Binary alloy on the sodalite net, with V₁, V₂ and V₃

The infinite sodalite net has sites (2,1,0), (1,2,0), (2,0,1), (0,2,1), (1,0,2), (0,1,2), repeated with periods (2,2,2), (2,−2,2) and (−2,2,2), with metric R² = x² + y² + z². Each site has an occupation n = 0 or 1, and H = Σ V nᵢnⱼ, counting each pair once, with couplings labelled by symmetry class. A solute atom has n = 1, and a host atom n = 0.

class | R² | example | pairs per site
1 | 2 | (2,1,0) to (1,2,0) | 2
2 | 4 | (2,−1,0) to (2,1,0) | 1
3 | 6 | (1,2,0) to (2,0,1) | 4

Bound the least energy per site E₀ at each concentration θ from 0 to 1/2, for (V₁, V₂, V₃) = (12, −10, 5), (4, 1, 1) and (6, 1, 1).

With spatial averages θ = ⟨n⟩ and P = ⟨nᵢnⱼ⟩, the energy per site is E = 2V₁P₁ + V₂P₂ + 4V₃P₃. An inequality that holds in every state of a small cluster can be averaged over all the cluster's symmetry images. That makes it a linear constraint on these moments in any configuration, periodic or not. Below, a, b, c, … are the values on a cluster's sites, in order, and brackets give the classes of their pairs. Coexisting domains of two structures attain the chord between their points (θ, E). Kanamori's method proves a chord to be E₀ by writing E minus the chord as a sum of nonnegative terms.

For (12, −10, 5), E = 24P₁ − 10P₂ + 20P₃. A search of periodic cells suggests these structures, with moments (θ, P₁, P₂, P₃):
I: the pure host; (0, 0, 0, 0); E = 0
II: solute atoms only where z ≡ 1 mod 2 (6-site cell, space group I4/mmm); (1/3, 0, 1/3, 0); E = −10/3
III: host atoms only where y ≡ 1 mod 2 (6-site cell, space group I4/mmm); (2/3, 1/3, 2/3, 1/3); E = 8

On the pair a (2,−1,0), b (2,1,0) [in class 2], L₁ = ⟨b(1−a)⟩ = θ − P₂ ≥ 0.
Chord I–II is exact, as E + 10θ = 10L₁ + 24P₁ + 20P₃ ≥ 0.
On the equilateral triangle a (1,2,0), b (2,0,1), c (0,1,2) [all pairs in class 3], the integer N = a+b+c has ⟨N⟩ = 3θ and ⟨N²⟩ = 3θ + 6P₃, so (N−1)(N−2) ≥ 0 gives L₂ = 1 − 3θ + 3P₃ ≥ 0.
On (2,1,0), (1,2,0), (2,0,1) [ab, ac in class 1; bc in 3], (a+b+c−1)(a+b+c−2) ≥ 0 gives L₃ = 1 − 3θ + 2P₁ + P₃ ≥ 0.
Chord II–III is exact, as E − (34θ − 44/3) = 10L₁ + (8/3)L₂ + 12L₃ ≥ 0.

A linear program at fixed θ also bounds E₀, starting from the range that the one-site moment leaves each term alone (Fréchet's inequalities). At the θ of II these already give E₀ ≥ −10/3, which it attains. The L add nothing there.

For (4, 1, 1), E = 8P₁ + P₂ + 4P₃. The candidates are:
I: θ = 0, E = 0
IV: solute atoms only at (0,1,−2), (1,4,−2), (0,−2,−1), (−2,1,0), (2,1,0), (2,7,0), (0,−3,2), (0,1,2), (3,4,2), (0,5,2), (2,1,4), (0,−2,5), (0,1,6), with periods (4,0,−4), (2,6,6), (2,−6,6) (72-site cell, space group I222); (13/72, 0, 0, 0); E = 0
V: solute atoms only where 9x − 3y + 2z ≡ 0, 3, 12, 21 mod 24 (36-site cell, space group Cmce); (2/9, 0, 1/18, 0); E = 1/18
II: θ = 1/3, E = 1/3
VI: solute atoms only at (1,0,−2), (2,0,−1), (−2,1,0), (−1,2,0), (1,2,0), (2,3,0), (0,−2,1), (2,0,1), (0,−1,2), (3,0,2), (0,1,2), (0,2,3), with periods (4,4,0), (4,0,4), (0,4,4) (24-site cell, space group R-3c); (1/2, 1/8, 1/4, 1/4); E = 9/4

Chord I–IV is exact, as E = 8P₁ + P₂ + 4P₃ ≥ 0.
On a (2,0,−1), b (2,1,0), c (1,2,0), d (3,2,0), e (2,0,1) [ab, bc, bd, be in 1; ae, cd in 2; ac, ad, ce, de in 3], N = a+b+c+d+e has ⟨N⟩ = 5θ and ⟨N²⟩ = 5θ + 8P₁ + 4P₂ + 8P₃, so (N−1)(N−2) ≥ 0 gives L₄ = 1 − 5θ + 4P₁ + 2P₂ + 4P₃ ≥ 0.
Chord IV–V is not proved: E − ((4/3)θ − 4/15) = (4/15)L₄ + (104/15)P₁ + (7/15)P₂ + (44/15)P₃ ≥ 0 falls 7/270 short, at moments (1/5, 0, 0, 0) for which no structure was found.
Chord V–II is exact, as E − ((5/2)θ − 1/2) = (1/2)L₄ + 6P₁ + 2P₃ ≥ 0.
On the sites of L₄, N = a+2b+c+d+e has ⟨N⟩ = 6θ and ⟨N²⟩ = 8θ + 16P₁ + 4P₂ + 8P₃, so (N−2)(N−3) ≥ 0 gives L₅ = 3 − 11θ + 8P₁ + 2P₂ + 4P₃ ≥ 0.
Chord II–VI is exact, as E − ((23/2)θ − 7/2) = 2L₃ + (1/2)L₅ ≥ 0.
The formation energies E − 13θ are −169/72 (IV), −17/6 (V), −4 (II) and −17/4 (VI).

For (6, 1, 1), E = 12P₁ + P₂ + 4P₃. The candidates are:
I: θ = 0, E = 0
IV: θ = 13/72, E = 0
V: θ = 2/9, E = 1/18
II: θ = 1/3, E = 1/3
VII: solute atoms only at (0,1,−2), (0,3,−2), (2,0,−1), (−2,1,0), (1,2,0), (3,2,0), (−2,3,0), (2,0,1), (0,1,2), (0,3,2), with periods (0,4,0), (4,0,4), (4,0,−4) (24-site cell, space group P4₂/mcm); (5/12, 0, 1/3, 1/4); E = 4/3
VIII: solute atoms only at (1,2,0), (3,2,0), (2,0,1), (0,1,2), (0,3,2), (2,0,3), with periods (4,0,0), (0,4,0), (0,0,4) (12-site cell, space group Pm-3n); (1/2, 0, 1/2, 1/2); E = 5/2

Chord I–IV is exact, as E = 12P₁ + P₂ + 4P₃ ≥ 0.
Chord IV–V is not proved: E − ((4/3)θ − 4/15) = (4/15)L₄ + (164/15)P₁ + (7/15)P₂ + (44/15)P₃ ≥ 0 falls 7/270 short, at moments (1/5, 0, 0, 0) for which no structure was found.
Chord V–II is exact, as E − ((5/2)θ − 1/2) = (1/2)L₄ + 10P₁ + 2P₃ ≥ 0.
On a (2,0,−1), b (0,2,−1), c (2,−1,0), d (2,1,0), e (−1,2,0), f (1,2,0), g (2,0,1), k (0,2,1), l (0,−1,2), m (−1,0,2), o (1,0,2), p (0,1,2), add these lines, whose means follow the arrows:
  −2(a + b + c + e + l + m) − 7(d + f + g + k + o + p) → −54θ
  6(df + dg + fk + go + kp + op) + 2(ad + bf + cg + ek + lo + mp) + ac + be + lm → 51P₁
  ag + bk + cd + ef + lp + mo → 6P₂
  2(dk + do + fg + fp + gp + ko) + af + bd + co + ep + gl + km → 18P₃
  ae + al + bc + bm + cm + el − (ap + bo + ck + dm + eg + fl) → 0, in a further class 7, with R² = 14
Over 2¹² states the least sum is −16, so L₆ = 16 − 54θ + 51P₁ + 6P₂ + 18P₃ ≥ 0.
Chord II–VII is exact, as E − (12θ − 11/3) = L₃ + (1/6)L₆ + (3/2)P₁ ≥ 0.
On the square a (2,0,−1), b (2,−1,0), c (2,1,0), d (2,0,1) [ab, ac, bd, cd in 1; ad, bc in 2], N = a+b+c+d has ⟨N⟩ = 4θ and ⟨N²⟩ = 4θ + 8P₁ + 4P₂, so (N−1)(N−2) ≥ 0 gives L₇ = 1 − 4θ + 4P₁ + 2P₂ ≥ 0.
Chord VII–VIII is exact, as E − (14θ − 9/2) = 4L₃ + (1/2)L₇ + 2P₁ ≥ 0.
The formation energies E − 17θ are −221/72 (IV), −67/18 (V), −16/3 (II), −23/4 (VII) and −6 (VIII). At θ = 1/2 the linear program's bound, with Fréchet's inequalities always kept, drops from 5/2 to 41/18 without L₃ and 7/3 without L₇. No other single L matters there.

The searches whose results were kept took 0.6 s.